Two fermions and an impurity in a one-dimensional trap

Two identical fermions A of mass 1 and an atom B of mass 1 move on a continuous line, each in a harmonic trap with ħ = ω = 1. Pairs repel by gδ(x − x′), with g(AB) = 5. E is the third level of even parity of the internal motion, without the centre of mass's ½.

Bounds are rounded outwards (lower ones down, upper ones up); a tiny safety margin can shift even round values. Gaps come from the printed numbers.

In mass-scaled coordinates this is a plane oscillator, where a pair of reduced mass μ makes a δ line of strength γ = g√μ: 5√(1/2) = 3.5355 for AB. Each ordering fills a wedge of angle φ, with cos²φ = (1/2) × (1/2)/1² = 1/4 (60.00°) for AAB and cos²φ = (1/2) × (1/2)/1² = 1/4 (60.00°) for ABA. Free levels are 3, 5, 5, 7, 7, 7, 9, 9, …, and hard cores on all three pairs give 1 + 360°/60.00° in AAB, so 5 ≤ E ≤ 7.

In the free states with (3, 1) and (1, 3) quanta along and across AA, √π V = 2 × 3.5355 × [[0.3457, 0.0527], [0.0527, 0.5801]] ≈ [[2.444, 0.373], [0.373, 4.102]], with eigenvalues 2.364 and 4.182, so first order estimates 5 + 4.182/√π = 7.359, beyond even the hard-core value.

Weinstein weakens each line by letting it act on only n Hermite modes. With G their free resolvent, each negative eigenvalue of 1/γ + G(ε) is a level lifted above ε. Take ε = 5.37 and the mode exp(−x²/2), which leaves 4.87 for the motion across. On one line G = Γ(−2.185)/2Γ(−1.685) = −0.4865. Between lines √π G = Σⱼ C(2j, j) 4⁻ʲ cos²ʲφ/(2j + 1 − ε):
AB and the other AB: −1/4.37 − (1/8)/2.37 − (3/128)/0.37 + (5/1024)/1.63 + 0.00107/3.63 + …, so the whole series gives G = −0.1927.
On the normalized difference of the AB modes, 1/γ + G = 0.2828 − 0.4865 + 0.1927 ≈ −0.011. Of three free levels under 5.37, two can stay, so E ≥ 5.37. At 5.42, 0.059 lifts zero of three, too few.

Rayleigh–Ritz with polynomials in each wedge's polar coordinates gives upper bounds. Gaps are relative to the shift from 5, about 1.16.
n | trial functions | lower | upper | gap | time
1 | hard cores | 5.37 | 7.00 | 141% | 40 ms
2 | hard cores | 5.88 | 7.00 | 97% | 50 ms
4 | 36 | 6.1611 | 6.1682 | 0.61% | 50 ms
8 | 78 | 6.1612393 | 6.1612407 | 0.00012% | 70 ms
16 | 170 | 6.16123957 | 6.16123959 | 1.7×10⁻⁶% | 0.12 s
So 6.16123957 ≤ E ≤ 6.16123959.

The same methods enclose the other low levels of this symmetry.
level | free | bounds (lower at n = 8) | all cores hard
lowest | 3 | [3.759363, 3.759364] | 1 + 180°/60.00° ≈ 4.000 in AAB
second | 5 | [5.713094, 5.713095] | 3 + 180°/60.00° ≈ 6.000 in AAB
fourth | 7 | [7.000000, 7.000001] | 1 + 360°/60.00° ≈ 7.000 in ABA
fifth | 7 | [7.675098, 7.675099] | 5 + 180°/60.00° ≈ 8.000 in AAB
sixth | 7 | [8.113129, 8.113132] | 3 + 360°/60.00° ≈ 9.000 in AAB

Scaling all couplings:
g(AB) | lower at n = 16 | upper
0.5 | 5.2111108 | 5.2111109
2.5 | 5.7669248 | 5.7669249
10 | 6.5144649 | 6.5144650
50 | 6.8950123 | 6.8950125